Ground-state bootstrap of a pair of quartic oscillators

On the whole of ℝ², with ħ = 1, H = ½(p_x² + p_y²) + V and
  V = (x² + y²) + (x⁴ + y⁴) + 0.1(x − y)⁴ + 0.25(x + y).
Bound the ground energy E₀ on both sides.

Bounds, including derived ones, are rounded outwards (lower ones down, upper ones up). Widths and growth factors come from the printed numbers, and keep two significant digits.

Expanded, V = 1.1x⁴ − 0.4x³y + 0.6x²y² − 0.4xy³ + 1.1y⁴ + x² + y² + 0.25x + 0.25y. The ground state is invariant under (x, y) → (y, x). The partial derivatives of V are
  V_x = 4.4x³ − 1.2x²y + 1.2xy² − 0.4y³ + 2x + 0.25
  V_y = −0.4x³ + 1.2x²y − 1.2xy² + 4.4y³ + 2y + 0.25
Stationarity, ⟨[H, O]⟩ = 0, gives
  O = xp_x: ⟨p_x²⟩ = 4.4⟨x⁴⟩ − 1.2⟨x³y⟩ + 1.2⟨x²y²⟩ − 0.4⟨xy³⟩ + 2⟨x²⟩ + 0.25⟨x⟩
  O = p_x: 4.4⟨x³⟩ − 1.2⟨x²y⟩ + 1.2⟨xy²⟩ − 0.4⟨y³⟩ + 2⟨x⟩ + 0.25 = 0
So E₀ = ⟨ε⟩, with ε = 3.3x⁴ − 1.2x³y + 1.8x²y² − 1.2xy³ + 3.3y⁴ + 2x² + 2y² + 0.375x + 0.375y.

Every state has ⟨O†O⟩ ≥ 0, and the ground state also has ⟨O†[H, O]⟩ ≥ 0, as O cannot lower its energy. For O = ∂_x + W, with a polynomial W, these are ⟨P⟩ ≥ 0 and ⟨N⟩ ≥ 0, where
  P = xV_x + W² − W_x, N = ½V_xx − 2WV_x + 0.5|∇W|², and likewise in the other variables.

From below:
  O = ∂_x + 0.1 + 1.9x − 0.1y − 0.1x²: P₁ = 4.41x⁴ − 1.2x³y + 1.2x²y² − 0.4xy³ − 0.38x³ + 0.02x²y + 5.59x² − 0.38xy + 0.01y² + 0.83x − 0.02y − 1.89
  O = ∂_y + 0.1 − 0.1x + 1.9y − 0.1y²: P₂ = −0.4x³y + 1.2x²y² − 1.2xy³ + 4.41y⁴ + 0.02xy² − 0.38y³ + 0.01x² − 0.38xy + 5.59y² − 0.02x + 0.83y − 1.89
  ε − 0.5P₁ − 0.5P₂ = 1.095x⁴ − 0.4x³y + 0.6x²y² − 0.4xy³ + 1.095y⁴ + 0.19x³ − 0.01x²y − 0.01xy² + 0.19y³ − 0.8x² + 0.38xy − 0.8y² − 0.03x − 0.03y + 1.89
This equals 1.6 + vᵀGv, where the positive pivots of G's Gaussian elimination show that it is a sum of squares:
  v = (y², xy, x², y, x, 1), G = [1.095, −0.2, 0.211, 0.095, −0.016, −0.422; −0.2, 0.178, −0.2, 0.011, 0.011, 0.162; 0.211, −0.2, 1.095, −0.016, 0.095, −0.422; 0.095, 0.011, −0.016, 0.044, 0.028, −0.015; −0.016, 0.011, 0.095, 0.028, 0.044, −0.015; −0.422, 0.162, −0.422, −0.015, −0.015, 0.29], pivots ≈ 1.1, 0.14, 0.87, 0.030, 0.0040, 0.0075
Hence E₀ ≥ 1.6.

From above:
  O = ∂_x + 2.6x: N₃ = −22.88x⁴ + 6.24x³y − 6.24x²y² + 2.08xy³ − 3.8x² − 1.2xy + 0.6y² − 1.3x + 4.38
  O = ∂_y + 2.6y: N₄ = 2.08x³y − 6.24x²y² + 6.24xy³ − 22.88y⁴ + 0.6x² − 1.2xy − 3.8y² − 1.3y + 4.38
  −ε − 0.21N₃ − 0.21N₄ + 0.04V_x + 0.04V_y = 1.5048x⁴ − 0.5472x³y + 0.8208x²y² − 0.5472xy³ + 1.5048y⁴ + 0.16x³ + 0.16y³ − 1.328x² + 0.504xy − 1.328y² − 0.022x − 0.022y − 1.8196
This equals −2.35 + vᵀGv:
  v = (y², xy, x², y, x, 1), G = [1.5048, −0.2736, 0.33, 0.08, −0.02, −0.68; −0.2736, 0.1608, −0.2736, 0.02, 0.02, 0.23; 0.33, −0.2736, 1.5048, −0.02, 0.08, −0.68; 0.08, 0.02, −0.02, 0.032, 0.022, −0.011; −0.02, 0.02, 0.08, 0.022, 0.032, −0.011; −0.68, 0.23, −0.68, −0.011, −0.011, 0.5304], pivots ≈ 1.5, 0.11, 1.0, 0.016, 0.0028, 0.017
Hence E₀ ≤ 2.35.

Give weight 1 to x and y and weight 2 to each momentum. Both conditions, for all O up to a total weight, and stationarity, for products of two such O, form a semidefinite program in the moments. Its least and greatest ⟨H⟩ bound E₀, and its duals are checked exactly. The width between the bounds is relative to the zero-point energy, E₀ − min V ≈ 1.93.

constraints | free moments | lower | upper | width | seconds
⟨V⟩ with position moments only | 8 | −0.0308 | none | — | 0.02
weight 2, without ⟨O†[H, O]⟩ ≥ 0 | 7 | 1.65 | none | — | 0.02
weight 2 (8 operators) | 10 | 1.65 | 2.29 | 0.33 | 0.04
weight 3 (16 operators) | 20 | 1.8947 | 1.915 | 0.011 | 0.07
weight 4 (30 operators) | 30 | 1.8960821 | 1.89627 | 9.7×10⁻⁵ | 0.2
weight 5 (50 operators) | 48 | 1.89608646 | 1.89608657 | 5.7×10⁻⁸ | 0.6

Trial states give E₀ ≤ 1.8993 (Hartree product) and E₀ ≤ 1.89608647 (44 oscillator states a variable). The bootstrap's upper bound passes the first at weight 4.

With constraints left out at weight 4, each bound's distance from the opposite end of the best interval, [1.89608646, 1.89608647], grows by the factor in brackets:

restriction | lower | upper
momenta appear in no product | 1.8914 (×1100) | 2.29 (×2100)
no product of two momenta | 1.896049 (×8.6) | 1.89629 (×1.1)
no O above weight 2 mixes variables | 1.8946 (×340) | 1.8995 (×19)
⟨O†[H, O]⟩ ≥ 0 only to weight 3, stationarity kept | 1.8948 (×290) | 1.915 (×100)
⟨O†O⟩ only to weight 3 | 1.8948 (×290) | 1.9000 (×21)

The same constraints bound other means. The further columns are uncertified.

mean of | certified at weight 4 | a loose optimum at weight 2, without ⟨O†[H, O]⟩ ≥ 0 | Hartree product state
x | [−0.05562, −0.05554] | −0.048 | −0.056
x² | [0.22744, 0.22760] | 0.27 | 0.23
xy | [0.01365, 0.01373] | 0.010 | 0.0031
x⁴ | [0.14505, 0.14519] | 0.077 | 0.14
p_x² | [1.12622, 1.12644] | 0.93 | 1.13

The covariance of x and y is in [0.01055, 0.01065], so they are correlated. The variance of x is at least 0.224, so the dipole sum rule makes its polarizability at least 4 × 0.224² ≥ 0.200. The harmonic approximation min V + ½Σω, with min V ≈ −0.031 and ω ≈ 1.48, 1.48, gives 1.449, which is provably too low.